Ising model on the fcc lattice, with J₁, J₂, J₃, J₄, J₅ and J₇

The infinite fcc lattice consists of the integer points (x, y, z) with x + y + z even, with metric R² = x² + y² + z². Each site has a spin σ = ±1, and H = Σ J σᵢσⱼ, counting each pair once, with couplings labelled by symmetry class.

class | R² | example | pairs per site
1 | 2 | (0,0,0) to (1,1,0) | 6
2 | 4 | (0,0,0) to (2,0,0) | 3
3 | 6 | (0,0,0) to (2,1,1) | 12
4 | 8 | (0,0,0) to (2,2,0) | 6
5 | 10 | (0,0,0) to (3,1,0) | 12
7 | 14 | (0,0,0) to (3,2,1) | 24

Bound the ground-state energy per site, E₀, for (J₁, J₂, J₃, J₄, J₅, J₇) = (6, 2, 1, 1, 1, −1) and (−20, 22, 10, 5, 6, −14).

With spatial averages C = ⟨σᵢσⱼ⟩, the energy per site is E = 6J₁C₁ + 3J₂C₂ + 12J₃C₃ + 6J₄C₄ + 12J₅C₅ + 24J₇C₇. An inequality that holds in every state of a small cluster can be averaged over all the cluster's symmetry images. That makes it a linear constraint on these moments in any configuration, periodic or not. Below, a, b, c, … are the values on a cluster's sites, in order, and brackets give the classes of their pairs. Each step adds a constraint that the last optimum violates, and minimizes E again. The steps were picked from a wider search, with the final certificate known.

For (6, 2, 1, 1, 1, −1), E = 36C₁ + 6C₂ + 12C₃ + 6C₄ + 12C₅ − 24C₇. Term by term, E ≥ −96 at the moments (C₁, C₂, C₃, C₄, C₅, C₇) = (−1, −1, −1, −1, −1, 1).
On the triangle a (0,0,0), b (3,1,0), c (1,2,3) [ab in class 5; ac, bc in 7], ⟨(a+b−c)²⟩ = 3 + 2C₅ − 4C₇ ≥ 1, as the sum is odd, so L₁ = 1 + C₅ − 2C₇ ≥ 0. It was −2 at the last optimum; now linear programming gives E ≥ −72 at (−1, −1, −1, −1, −1, 0).
On the equilateral triangle a (0,0,0), b (1,1,0), c (1,0,1) [all pairs in class 1], (a+b+c)² ≥ 1 gives L₂ = 1 + 3C₁ ≥ 0. It was −2; now E ≥ −48 at (−1/3, −1, −1, −1, −1, 0).
On (0,0,0), (2,0,0), (0,2,0) [ab, ac in 2; bc in 4], (a+b+c)² ≥ 1 gives L₃ = 1 + 2C₂ + C₄ ≥ 0. It was −2; now E ≥ −42 at (−1/3, 0, −1, −1, −1, 0).
On (2,0,0), (0,2,0), (0,0,2) [all pairs in class 4], (a+b+c)² ≥ 1 gives L₄ = 1 + 3C₄ ≥ 0. It was −2; now E ≥ −40 at (−1/3, −1/3, −1, −1/3, −1, 0).
On (0,0,0), (3,1,0), (0,1,1) [ac in 1; ab, bc in 5], (a+b+c)² ≥ 1 gives L₅ = 1 + C₁ + 2C₅ ≥ 0. It was −4/3, but (−1/3, −1/3, −1, −1/3, −1/3, 1/3) still reaches −40.
On (0,1,−1), (3,3,0), (1,0,1) [ac in 3; ab, bc in 7], (a−b+c)² ≥ 1 gives L₆ = 1 + C₃ − 2C₇ ≥ 0. It was −2/3; now E ≥ −32 at (−1/3, −1/3, −1, −1/3, −1/3, 0).
On a (1,0,−1), b (1,−1,0), c (0,0,0), d (2,0,0), e (1,1,0), f (1,0,1), g (0,1,1) [ab, ac, ad, ae, bc, bd, bf, ce, cf, cg, de, df, ef, eg, fg in 1; af, be, cd in 2; ag, bg, dg in 3], ⟨(a+b+c+d+e+f+g)²⟩ = 7 + 30C₁ + 6C₂ + 6C₃ ≥ 1, so L₇ = 1 + 5C₁ + C₂ + C₃ ≥ 0. It was −2; now E ≥ −24 at (−1/3, 1, −1/3, −1/3, −1/3, 1/3).
On a (1,0,−1), b (0,1,−1), c (1,−1,0), d (2,0,0), e (−1,1,0), f (0,2,0), g (0,−1,1), k (−1,0,1), l (0,0,2) [ab, ac, ad, be, bf, cd, cg, ef, ek, gk, gl, kl in 1; ae, af, ag, bc, bd, bk, ck, cl, dg, eg, el, fk in 3; ak, bg, ce, df, dl, fl in 4; al, bl, cf, de, dk, fg in 5], ⟨(a+b+c+d+e+f+g+k+l)²⟩ = 9 + 24C₁ + 24C₃ + 12C₄ + 12C₅ ≥ 1, so L₈ = 2 + 6C₁ + 6C₃ + 3C₄ + 3C₅ ≥ 0. It was −4; now E ≥ −64/3 at (−1/3, 5/9, 1/9, −1/3, 1/9, 5/9).
On (3,1,0), (1,3,0), (0,0,2) [ab in 4; ac, bc in 7], (a+b−c)² ≥ 1 gives L₉ = 1 + C₄ − 2C₇ ≥ 0. It was −4/9; now E ≥ −20 at (−1/3, 1/3, 1/3, −1/3, −1/3, 1/3).
The certificate is E + 20 = 9L₁ + 6L₇ + L₈ + 3L₉, in which no term is negative. From above, a search of periodic cells suggests σ = −1 only where 2x + z ≡ 0, 1 mod 4 (4-site cell, chalcopyrite-like order). Per cell 16 of 24, 4 of 12, 16 of 48, 16 of 24, 32 of 48 and 32 of 96 pairs are antiparallel, which matches the optimum, so E₀ = −20.
Relative to the ordering energy (a uniformly random configuration’s energy minus this one’s), 20, the gap went 380%, 260%, 140%, 110%, 100%, 100%, 60%, 20%, 6.7%, 0, and dropping one constraint reopens it to 20% (L₁), 40% (L₇), 20% (L₈) or 6.7% (L₉). For general couplings the multipliers are (3J₂ − 12J₃ + 24J₅)/2 on L₁, 2J₁ − 4J₂ − 4J₃ on L₂, J₂ − 4J₃ + 2J₄ + 4J₅ + 4J₇ on L₄, 3J₂ on L₇, (4J₃ − J₂)/2 on L₈ and (12J₃ − 3J₂ − 24J₅ − 24J₇)/2 on L₉. Varying J₃ alone, the proof holds for 1/2 ≤ J₃ ≤ 1.

For (−20, 22, 10, 5, 6, −14), E = −120C₁ + 66C₂ + 120C₃ + 30C₄ + 72C₅ − 336C₇. With L₁ to L₉, E ≥ −348 at (1, −1, −1, 1, −1, 0).
On (0,0,0), (1,1,0), (−1,0,1) [ab, ac in 1; bc in 3], (b+c−a)² ≥ 1 gives L₁₀ = 1 − 2C₁ + C₃ ≥ 0. It was −2; now E ≥ −300 at (1, −1, 1, 1, 1, 1).
On (0,0,0), (0,2,0), (3,1,2) [ab in 2; ac, bc in 7], (a+b−c)² ≥ 1 gives L₁₁ = 1 + C₂ − 2C₇ ≥ 0. It was −2; now E ≥ −248 at (1/3, −1/3, −1/3, −1/3, −1/3, 1/3).
On a (0,0,0), b (2,0,0), c (1,1,0), d (2,2,0), e (1,3,0), f (−1,0,1), g (0,1,3), add these lines, whose means follow the arrows:
  de − (ac + af + bc + cd) → −3C₁
  ab + bd − ce → C₂
  cf + fg → 2C₃
  ad → C₄
  ae + be + cg − (ag + bf) → C₅
  −(bg + df + dg + ef + eg) → −5C₇
Over 2⁷ states the least sum is −3, so L₁₂ = 3 − 3C₁ + C₂ + 2C₃ + C₄ + C₅ − 5C₇ ≥ 0. It was −4/3; now E ≥ −216 at (1/5, −3/5, −3/5, 1, −3/5, 1/5).
On (0,0,0), (3,1,0), (0,2,0) [ac in 2; ab, bc in 5], (a+b+c)² ≥ 1 gives L₁₃ = 1 + C₂ + 2C₅ ≥ 0. It was −4/5; now E ≥ −208 at (1/3, −1/3, −1/3, 1, −1/3, 1/3).
On a (0,0,0), b (3,1,0), c (1,0,1), d (0,3,1), e (2,3,1), f (0,0,2), g (3,1,2), add:
  −(ac + cf) → −2C₁
  af + bg − de → C₂
  bc + be + cg + eg → 4C₃
  ad + ce + df − (ab + cd + fg) → 0, in class 5
  −(ae + ag + bd + bf + dg + ef) → −6C₇
Over 2⁷ states the least sum is −3, so L₁₄ = 3 − 2C₁ + C₂ + 4C₃ − 6C₇ ≥ 0. It was −4/3; now E ≥ −188 at (5/9, −1/3, 1/9, 7/9, −1/3, 1/3).
The certificate is E + 188 = 32L₁ + 16L₁₁ + 30L₁₂ + 5L₁₃ + 15L₁₄. Take σ = −1 only where x + y − z ≡ 0 mod 3 (3-site cell). Per cell 6 of 18, 6 of 9, 18 of 36, 6 of 18, 24 of 36 and 24 of 72 pairs are antiparallel, and the moments are (1/3, −1/3, 0, 1/3, −1/3, 1/3), so E₀ = −188.
Relative to the ordering energy, 188, the gap went 85%, 60%, 32%, 15%, 11%, 0, and dropping one constraint reopens it to 19% (L₁), 11% (L₁₁), 18% (L₁₂), 3.0% (L₁₃) or 11% (L₁₄). The simpler choice of σ = +1 everywhere has moments (1, 1, 1, 1, 1, 1), so the certificate's nonzero term is L₁₃ = 4, and it lies 5·4 = 20 above the lower bound.

The searches whose results were kept took 0.4 s, with candidate clusters and inequalities already listed.